The one-dimensional soft-Coulomb model of [H–He–He–H]²⁺

Four electrons on a continuous line repel by w(r) = 1/√(r² + 1), in atomic units. Fixed nuclei of charges 1, 2, 2 and 1 at x = −4, −1.5, 1 and 4 attract each with v(x) = −1/√((x + 4)² + 1) − 2/√((x + 1.5)² + 1) − 2/√((x − 1)² + 1) − 1/√((x − 4)² + 1). E is the lowest singlet, and E′ the lowest triplet. Nuclear repulsion is not included.

Bounds, including those on v and orbital energies, are rounded outwards (lower ones down, upper ones up). Gaps come from the printed numbers.

Cutting the line at ±11 with Neumann conditions can only lower E, and v ≥ −0.584 outside. With one, two, three or four electrons out there, their repulsion dropped and the rest bounded as below, the energy is at least −7.062 − 0.584 = −7.646, −5.370 − 2 × 0.584 = −6.538, −2.986 − 3 × 0.584 = −4.738 or −4 × 0.584 = −2.336. So a lower bound for |x| < 11 holds on the whole line, up to −7.646.

At the nuclei, v(−4) = −1 − 2/√7.25 − 2/√26 − 1/√65 = −2.259, v(−1.5) = −1/√7.25 − 2 − 2/√7.25 − 1/√31.25 = −3.293, v(1) = −1/√26 − 2/√7.25 − 2 − 1/√10 = −3.255 and v(4) = −1/√65 − 2/√31.25 − 2/√10 − 1 = −2.114. Inside the cuts, orbitals 1 to 6 have energies of at least −2.986, −2.617, −2.117, −1.857, −1.562, −1.236. Dropping w gives E ≥ −2 × 2.986 − 2 × 2.617 = −11.206.

A preliminary trial state gives E ≤ −8.3. Bazley's inequality w ≥ P[P(w + c)⁻¹P]⁻¹P − c holds for any projection P and shift c > 0. If P keeps the orbital products with energy under the cutoff −8.3 + 6c, all others stay at or above −8.3, and a finite matrix gives the bound. Projected singly, the pairs in the orbitals (1,1,2,2), even or odd under exchange, would trade means for harmonic means:
pair | number | ⟨w⟩ | 1/⟨1/(w + 0.1)⟩ − 0.1
(1,1) even | 1 | 0.665 | 0.587
(1,2) odd | 3 | 0.568 − 0.152 ≈ 0.416 | 0.378
(1,2) even | 1 | 0.568 + 0.152 ≈ 0.720 | 0.649
(2,2) even | 1 | 0.553 | 0.438
First order is about −11.206 + 0.665 + 3 × 0.416 + 0.720 + 0.553 ≈ −8.020. The cutoff −7.7 keeps 170 singlets and gives −8.320. The best trial state's main configurations in the first eight orbitals have these uncertified weights.
orbitals | energy | in that matrix's lowest state | in the best trial state
(1,1,2,2) | −2 × 2.986 − 2 × 2.617 = −11.206 | 0.6105 | 0.6045
(1,1,2,4) | −2 × 2.986 − 2.617 − 1.857 = −10.446 | 0.2357 | 0.2385
(1,2,2,3) | −2.986 − 2 × 2.617 − 2.117 = −10.337 | 0.1032 | 0.1031
(1,1,3,3) | −2 × 2.986 − 2 × 2.117 = −10.206 | 0.0184 | 0.0189
(1,2,3,4) | −2.986 − 2.617 − 2.117 − 1.857 = −9.577 | 0.0094 | 0.0099
(1,1,4,4) | −2 × 2.986 − 2 × 1.857 = −9.686 | 0.0057 | 0.0061
(1,1,2,6) | −2 × 2.986 − 2.617 − 1.236 = −9.825 | 0.0033 | 0.0033
all others | – | 0.0138 | 0.0157

Rayleigh–Ritz with walls at ±11 gives upper bounds, and gaps are relative to w's effect, 2.89.
c | cutoff | Neumann states | lower | upper | gap | time
0.1 | −7.7 | 170 | −8.3192 | −8.3099 | 0.32% | 0.25 s
0.3 | −6.5 | 532 | −8.3140 | −8.3109 | 0.11% | 0.69 s
0.5 | −5.3 | 1314 | −8.3125 | −8.3112 | 0.045% | 2.6 s
So −8.3125 ≤ E ≤ −8.3112. Removing electrons in turn (the least spin is lowest, by Lieb–Mattis) leaves [H–He–He–H]³⁺ in [−7.06098, −7.06011], costing 1.25022 to 1.25239, then [H–He–He–H]⁴⁺ in [−5.36968, −5.36967], costing 1.69043 to 1.69131, then [H–He–He–H]⁵⁺ in [−2.98512, −2.98511], costing 2.38455 to 2.38457.

The same method encloses the other state.
state | bound without w (inside the cuts) | main orbitals and weight | lower | upper | minus E
lowest triplet | −10.706 | (1,1,2,3), 55% | −8.1415 | −8.1388 | [0.1697, 0.1737]

Moving the four nuclei gives:
spacings | nuclear repulsion | that plus E | E′ − E
1.5, 1.5, 2 | 5.6006 | [−4.3149, −4.3129] | [0.2695, 0.2763]
2, 2, 2.5 | 4.4971 | [−4.5364, −4.5329] | [0.2000, 0.2071]
2.5, 2.5, 3 | 3.73484 | [−4.5777, −4.5763] | [0.1697, 0.1737]
3, 3, 3.5 | 3.1844 | [−4.5614, −4.5564] | [0.1542, 0.1634]
4, 4, 4.5 | 2.4506 | [−4.4981, −4.4926] | [0.1286, 0.1399]
So along this path the total has a local minimum between (2, 2, 2.5) and (3, 3, 3.5).